From DQG towards DQG+T1+T2, one inequality at a time: SBr₂ with Br1–S–Br2 at 165°, (4e, 4o)

The model geometry is C2v, with these bond lengths in Å: each S–Br 2.20. Angle: Br1–S–Br2 105°. From there the angle Br1–S–Br2 is set to 165°. H is the Coulomb Hamiltonian of 4 electrons in the 4 natural orbitals of a ¹A₁ CASSCF/cc-pVDZ solution, with 41 inner orbitals (16 a₁, 5 a₂, 7 b₁, 13 b₂) kept full. This finite model is defined by its integrals in double precision, and its lower bounds say nothing about the continuum.

Orbitals (C2v labels; main atomic weights):
1 (b₂): σ(S–Br); Br 4p 62%, S 3p 34%
2 (a₁): nonbonding; S 3p 51%, Br 4p 47%
3 (a₁): in-plane π*(S–Br); Br 4p 49%, S 3p 44%
4 (b₂): σ*(S–Br); S 3p 50%, Br 4p 41%

The determinant Φ with occupations |2200⟩ lies at −5542.1859 hartree. E is H's lowest singlet eigenvalue, in millihartree (mEh) from there, and −E will be called the correlation energy. Starting from the DQG lower bound, how much does each short violated inequality of type T1 or T2 buy?

Energy bounds are rounded outwards (lower ones down, upper ones up). The gaps and percentages that follow come from the printed numbers, and are rounded up where marked ≤.

⟨H⟩ is linear in the one- and two-electron density matrices (the moments), so its minimum under conditions that every state obeys is a lower bound, here certified in interval arithmetic. The minimizing moments are called the optimum. With annihilators a, occupations n = a†a and their total N, ⟨B†B⟩ ≥ 0 for any linear combination B of monomials aa (D), a†a† (Q) or a†a (G). For aaa (T1) or a†aa (T2), the three-electron terms cancel in ⟨B†B + BB†⟩ ≥ 0. The moments are spin-invariant, and obey the sum rules ⟨X(N − 4)⟩ = ⟨XS_z⟩ = 0 for X = 1 or a†a.

Full CI (12 ¹A₁ functions) gives a state Ψ with the leading weights |2200⟩ 0.905, |2020⟩ 0.049, |1111⟩ 0.030, |0220⟩ 0.0072, |0202⟩ 0.0052, |2002⟩ 0.0020 and occupations 1.942, 1.864, 0.146, 0.047. Ψ proves E ≤ −50.0443 and is numerically exact, so a lower bound's gap to that is its own slack. DQG gives E ≥ −51.064, a gap of 2.0% of the correlation energy, and DQG+T1+T2 gives E ≥ −50.0444 (≤ 0.00020%, in 0.06 s). Each step below finds a few monomials that expose a violation in the last optimum, imposes the condition on all their combinations (a small block of its matrix), and minimizes again. Progress is given as a share of the way from DQG to DQG+T1+T2. Moments are uncertified, and those of the DQG optimum include the occupations 1.944, 1.858, 0.148, 0.050.

Step 1. The optimum violates T2 on orbitals 1 [σ(S–Br)], 2 [nonbonding] and 4 [σ*(S–Br)]. Take B₁ = a†₁↓a₄↓a₂↑ and B₂ = a†₂↓a₄↓a₁↑ (braces are anticommutators).
rounded mean of | Ψ | DQG
{B₁†, B₁} = (1−n₁↓)n₂↑n₄↓ + n₁↓(1−n₂↑)(1−n₄↓) = n₁↓ − n₁↓n₂↑ − n₁↓n₄↓ + n₂↑n₄↓ | 0.0547 | 0.0567
{B₂†, B₂} = n₁↑(1−n₂↓)n₄↓ + (1−n₁↑)n₂↓(1−n₄↓) | 0.0092 | 0.0065
{B₁†, B₂} = −[n₄↓ + (1−n₄↓)]a†₂↑a†₂↓a₁↓a₁↑ = −a†₂↑a†₂↓a₁↓a₁↑ | −0.0221 | −0.0229
In the last column the cross term's size exceeds the Cauchy–Schwarz limit √(0.0567×0.0065) = 0.0192. For B = B₁ + 2B₂, ⟨B†B + BB†⟩ = 0.0567 + 4×0.0065 − 4×0.0229 = −0.0089, against 0.0031 in Ψ. Then E ≥ −50.875, up by 0.189, and 19% of the way.

Step 2. The optimum violates T2 on orbitals 2 [nonbonding], 3 [in-plane π*(S–Br)] and 4 [σ*(S–Br)]. Take B₁ = a†₂↑a₄↑a₃↑, B₂ = a†₃↓a₄↑a₂↓ and B₃ = a†₄↓a₃↑a₂↓.
rounded mean of | Ψ | after step 1
{B₁†, B₁} = (1−n₂↑)n₃↑n₄↑ + n₂↑(1−n₃↑)(1−n₄↑) = n₂↑ − n₂↑n₃↑ − n₂↑n₄↑ + n₃↑n₄↑ | 0.9059 | 0.9077
{B₂†, B₂} = n₂↓(1−n₃↓)n₄↑ + (1−n₂↓)n₃↓(1−n₄↑) | 0.0547 | 0.0569
{B₃†, B₃} = n₂↓n₃↑(1−n₄↓) + (1−n₂↓)(1−n₃↑)n₄↓ | 0.0093 | 0.0095
{B₁†, B₂} = [n₄↑ + (1−n₄↑)]a†₃↑a†₃↓a₂↓a₂↑ = a†₃↑a†₃↓a₂↓a₂↑ | −0.2142 | −0.2242
{B₁†, B₃} = −[n₃↑ + (1−n₃↑)]a†₄↑a†₄↓a₂↓a₂↑ = −a†₄↑a†₄↓a₂↓a₂↑ | 0.0461 | 0.0629
{B₂†, B₃} = −[n₂↓ + (1−n₂↓)]a†₄↑a†₄↓a₃↓a₃↑ = −a†₄↑a†₄↓a₃↓a₃↑ | −0.0162 | −0.0217
For B = B₁ + 5B₂ + 4B₃, the last column gives ⟨B†B + BB†⟩ = 0.9077 + 25×0.0569 + 16×0.0095 − 10×0.2242 + 8×0.0629 − 40×0.0217 = −0.1246, against 0.0010 in Ψ. Then E ≥ −50.456, up by 0.419, and 60% of the way.

Step 3. The optimum violates T2 on orbitals 1 [σ(S–Br)], 2 [nonbonding], 3 [in-plane π*(S–Br)] and 4 [σ*(S–Br)]. Take B₁ = a†₄↑a₂↑a₁↑, B₂ = a†₁↓a₄↓a₂↑ and B₃ = a†₁↓a₃↓a₁↑.
rounded mean of | Ψ | after step 2
{B₁†, B₁} = n₁↑n₂↑(1−n₄↑) + (1−n₁↑)(1−n₂↑)n₄↑ = n₄↑ + n₁↑n₂↑ − n₁↑n₄↑ − n₂↑n₄↑ | 0.9059 | 0.9111
{B₂†, B₂} = (1−n₁↓)n₂↑n₄↓ + n₁↓(1−n₂↑)(1−n₄↓) | 0.0547 | 0.0548
{B₃†, B₃} = n₁↑(1−n₁↓)n₃↓ + (1−n₁↑)n₁↓(1−n₃↓) | 0.0149 | 0.0107
{B₁†, B₂} = −[n₂↑ + (1−n₂↑)]a†₁↑a†₁↓a₄↓a₄↑ = −a†₁↑a†₁↓a₄↓a₄↑ | 0.0769 | 0.0838
{B₁†, B₃} = [n₁↑ + (1−n₁↑)]a†₁↓a†₂↑a₄↑a₃↓ = a†₁↓a†₂↑a₄↑a₃↓ | −0.0852 | −0.0792
{B₂†, B₃} = [(1−n₁↓) + n₁↓]a†₂↑a†₄↓a₃↓a₁↑ = a†₂↑a†₄↓a₃↓a₁↑ | −0.0254 | −0.0234
For B = B₁ + 4B₂ + 12B₃, the last column gives ⟨B†B + BB†⟩ = 0.9111 + 16×0.0548 + 144×0.0107 + 8×0.0838 − 24×0.0792 − 96×0.0234 = −0.1481, against 0.0587 in Ψ. Then E ≥ −50.430, up by 0.026, and 62% of the way.

Step 4. The optimum violates T2 on orbitals 1 [σ(S–Br)], 2 [nonbonding], 3 [in-plane π*(S–Br)] and 4 [σ*(S–Br)]. Take B₁ = a†₄↑a₂↑a₁↑, B₂ = a†₁↓a₄↓a₂↑ and B₃ = a†₂↓a₃↓a₂↑.
rounded mean of | Ψ | after step 3
{B₁†, B₁} = n₁↑n₂↑(1−n₄↑) + (1−n₁↑)(1−n₂↑)n₄↑ = n₄↑ + n₁↑n₂↑ − n₁↑n₄↑ − n₂↑n₄↑ | 0.9059 | 0.9126
{B₂†, B₂} = (1−n₁↓)n₂↑n₄↓ + n₁↓(1−n₂↑)(1−n₄↓) | 0.0547 | 0.0533
{B₃†, B₃} = n₂↑(1−n₂↓)n₃↓ + (1−n₂↑)n₂↓(1−n₃↓) | 0.0152 | 0.0134
{B₁†, B₂} = −[n₂↑ + (1−n₂↑)]a†₁↑a†₁↓a₄↓a₄↑ = −a†₁↑a†₁↓a₄↓a₄↑ | 0.0769 | 0.0822
{B₁†, B₃} = [n₂↑ + (1−n₂↑)]a†₁↑a†₂↓a₄↑a₃↓ = a†₁↑a†₂↓a₄↑a₃↓ | 0.0861 | 0.0867
{B₂†, B₃} = −[n₂↑ + (1−n₂↑)]a†₂↓a†₄↓a₃↓a₁↓ = −a†₂↓a†₄↓a₃↓a₁↓ | 0.0257 | 0.0249
For B = B₁ + 4B₂ − 12B₃, the last column gives ⟨B†B + BB†⟩ = 0.9126 + 16×0.0533 + 144×0.0134 + 8×0.0822 − 24×0.0867 − 96×0.0249 = −0.1186, against 0.0515 in Ψ. Then E ≥ −50.403, up by 0.027, and 65% of the way.

Step 5. The optimum violates T2 on orbitals 1 [σ(S–Br)], 2 [nonbonding], 3 [in-plane π*(S–Br)] and 4 [σ*(S–Br)]. Take B₁ = a†₁↑a₄↑a₃↑, B₂ = a†₄↓a₃↑a₁↓ and B₃ = a†₄↓a₄↑a₂↓.
rounded mean of | Ψ | after step 4
{B₁†, B₁} = (1−n₁↑)n₃↑n₄↑ + n₁↑(1−n₃↑)(1−n₄↑) = n₁↑ − n₁↑n₃↑ − n₁↑n₄↑ + n₃↑n₄↑ | 0.9059 | 0.9103
{B₂†, B₂} = n₁↓n₃↑(1−n₄↓) + (1−n₁↓)(1−n₃↑)n₄↓ | 0.0547 | 0.0548
{B₃†, B₃} = n₂↓n₄↑(1−n₄↓) + (1−n₂↓)(1−n₄↑)n₄↓ | 0.0149 | 0.0115
{B₁†, B₂} = −[n₃↑ + (1−n₃↑)]a†₄↑a†₄↓a₁↓a₁↑ = −a†₄↑a†₄↓a₁↓a₁↑ | 0.0769 | 0.0812
{B₁†, B₃} = [n₄↑ + (1−n₄↑)]a†₃↑a†₄↓a₂↓a₁↑ = a†₃↑a†₄↓a₂↓a₁↑ | −0.0852 | −0.0800
{B₂†, B₃} = [(1−n₄↓) + n₄↓]a†₁↓a†₃↑a₄↑a₂↓ = a†₁↓a†₃↑a₄↑a₂↓ | −0.0254 | −0.0231
For B = B₁ + 4B₂ + 13B₃, the last column gives ⟨B†B + BB†⟩ = 0.9103 + 16×0.0548 + 169×0.0115 + 8×0.0812 − 26×0.0800 − 104×0.0231 = −0.1022, against 0.0576 in Ψ. Then E ≥ −50.380, up by 0.023, and 67% of the way.

Step 6. The optimum violates T1 on orbitals 1 [σ(S–Br)], 2 [nonbonding], 3 [in-plane π*(S–Br)] and 4 [σ*(S–Br)]. Take B₁ = a₂↑a₁↓a₁↑, B₂ = a₄↓a₄↑a₂↑ and B₃ = a₃↓a₃↑a₂↑.
rounded mean of | Ψ | after step 5
{B₁†, B₁} = n₁↑n₁↓n₂↑ + (1−n₁↑)(1−n₁↓)(1−n₂↑) = 1 − n₁↑ − n₁↓ − n₂↑ + n₁↑n₁↓ + n₁↑n₂↑ + n₁↓n₂↑ | 0.9059 | 0.9110
{B₂†, B₂} = n₂↑n₄↑n₄↓ + (1−n₂↑)(1−n₄↑)(1−n₄↓) | 0.0547 | 0.0539
{B₃†, B₃} = n₂↑n₃↑n₃↓ + (1−n₂↑)(1−n₃↑)(1−n₃↓) | 0.0092 | 0.0087
{B₁†, B₂} = [n₂↑ + (1−n₂↑)]a†₁↑a†₁↓a₄↓a₄↑ = a†₁↑a†₁↓a₄↓a₄↑ | −0.0769 | −0.0807
{B₁†, B₃} = [n₂↑ + (1−n₂↑)]a†₁↑a†₁↓a₃↓a₃↑ = a†₁↑a†₁↓a₃↓a₃↑ | −0.0823 | −0.0816
{B₂†, B₃} = [n₂↑ + (1−n₂↑)]a†₄↑a†₄↓a₃↓a₃↑ = a†₄↑a†₄↓a₃↓a₃↑ | 0.0162 | 0.0175
For B = B₁ − 2B₂ + 11B₃, the last column gives ⟨B†B + BB†⟩ = 0.9110 + 4×0.0539 + 121×0.0087 + 4×0.0807 − 22×0.0816 − 44×0.0175 = −0.0631, against 0.0221 in Ψ. Then E ≥ −50.342, up by 0.038, and 71% of the way.

Step 7. The optimum violates T1 on orbitals 1 [σ(S–Br)], 2 [nonbonding], 3 [in-plane π*(S–Br)] and 4 [σ*(S–Br)]. Take B₁ = a₄↑a₃↓a₃↑, B₂ = a₄↑a₂↓a₂↑ and B₃ = a₃↑a₂↓a₁↑.
rounded mean of | Ψ | after step 6
{B₁†, B₁} = n₃↑n₃↓n₄↑ + (1−n₃↑)(1−n₃↓)(1−n₄↑) = 1 − n₃↑ − n₃↓ − n₄↑ + n₃↑n₃↓ + n₃↑n₄↑ + n₃↓n₄↑ | 0.9059 | 0.9086
{B₂†, B₂} = n₂↑n₂↓n₄↑ + (1−n₂↑)(1−n₂↓)(1−n₄↑) | 0.0547 | 0.0545
{B₃†, B₃} = n₁↑n₂↓n₃↑ + (1−n₁↑)(1−n₂↓)(1−n₃↑) | 0.0152 | 0.0149
{B₁†, B₂} = [n₄↑ + (1−n₄↑)]a†₃↑a†₃↓a₂↓a₂↑ = a†₃↑a†₃↓a₂↓a₂↑ | −0.2142 | −0.2154
{B₁†, B₃} = [n₃↑ + (1−n₃↑)]a†₃↓a†₄↑a₂↓a₁↑ = a†₃↓a†₄↑a₂↓a₁↑ | 0.0861 | 0.0865
{B₂†, B₃} = [n₂↓ + (1−n₂↓)]a†₂↑a†₄↑a₃↑a₁↑ = a†₂↑a†₄↑a₃↑a₁↑ | −0.0257 | −0.0259
For B = B₁ + 6B₂ + 4B₃, the last column gives ⟨B†B + BB†⟩ = 0.9086 + 36×0.0545 + 16×0.0149 − 12×0.2154 + 8×0.0865 − 48×0.0259 = −0.0270, against 0.0031 in Ψ. Then E ≥ −50.331, up by 0.011, and 72% of the way.

Step 8. The optimum violates T1 on orbitals 1 [σ(S–Br)], 2 [nonbonding], 3 [in-plane π*(S–Br)] and 4 [σ*(S–Br)]. Take B₁ = a₃↑a₁↓a₁↑, B₂ = a₄↑a₂↑a₁↓ and B₃ = a₃↑a₂↓a₂↑.
rounded mean of | Ψ | after step 7
{B₁†, B₁} = n₁↑n₁↓n₃↑ + (1−n₁↑)(1−n₁↓)(1−n₃↑) = 1 − n₁↑ − n₁↓ − n₃↑ + n₁↑n₁↓ + n₁↑n₃↑ + n₁↓n₃↑ | 0.05473 | 0.05480
{B₂†, B₂} = n₁↓n₂↑n₄↑ + (1−n₁↓)(1−n₂↑)(1−n₄↑) | 0.01521 | 0.01544
{B₃†, B₃} = n₂↑n₂↓n₃↑ + (1−n₂↑)(1−n₂↓)(1−n₃↑) | 0.00923 | 0.00926
{B₁†, B₂} = −[n₁↓ + (1−n₁↓)]a†₁↑a†₃↑a₄↑a₂↑ = −a†₁↑a†₃↑a₄↑a₂↑ | 0.02569 | 0.02595
{B₁†, B₃} = [n₃↑ + (1−n₃↑)]a†₁↑a†₁↓a₂↓a₂↑ = a†₁↑a†₁↓a₂↓a₂↑ | 0.02213 | 0.02273
{B₂†, B₃} = −[n₂↑ + (1−n₂↑)]a†₁↓a†₄↑a₃↑a₂↓ = −a†₁↓a†₄↑a₃↑a₂↓ | 0.01134 | 0.01190
For B = B₁ + B₂ − 4B₃, the last column gives ⟨B†B + BB†⟩ = 0.05480 + 0.01544 + 16×0.00926 + 2×0.02595 − 8×0.02273 − 8×0.01190 = −0.00674, against 0.00124 in Ψ. Then E ≥ −50.264, up by 0.067, and 78% of the way.

Some later steps, taken in the same way:
step | type | the block's lowest eigenvalue | E ≥ | of the way | gap over −E
10 | T1 | −0.00048 | −50.239 | 81% | 0.39%
15 | T1 | −0.000082 | −50.204 | 84% | 0.32%
20 | T1 | −0.00022 | −50.158 | 89% | 0.23%
30 | T1 | −0.000015 | −50.110 | 94% | 0.13%
33 | T1 | −0.000004 | −50.109 | 94% | 0.13%

At step 10, withdrawing the block of step 1, 2, 3, 4, 5, 6, 7 or 8 would cost under 0.001, under 0.001, under 0.001, under 0.001, 0.097, 0.013, 0.006 or 0.040 mEh. After step 33 the search finds nothing more to add. After step 33, the whole matrices still have an eigenvalue of −0.00012 in T1 and −0.00048 in T2.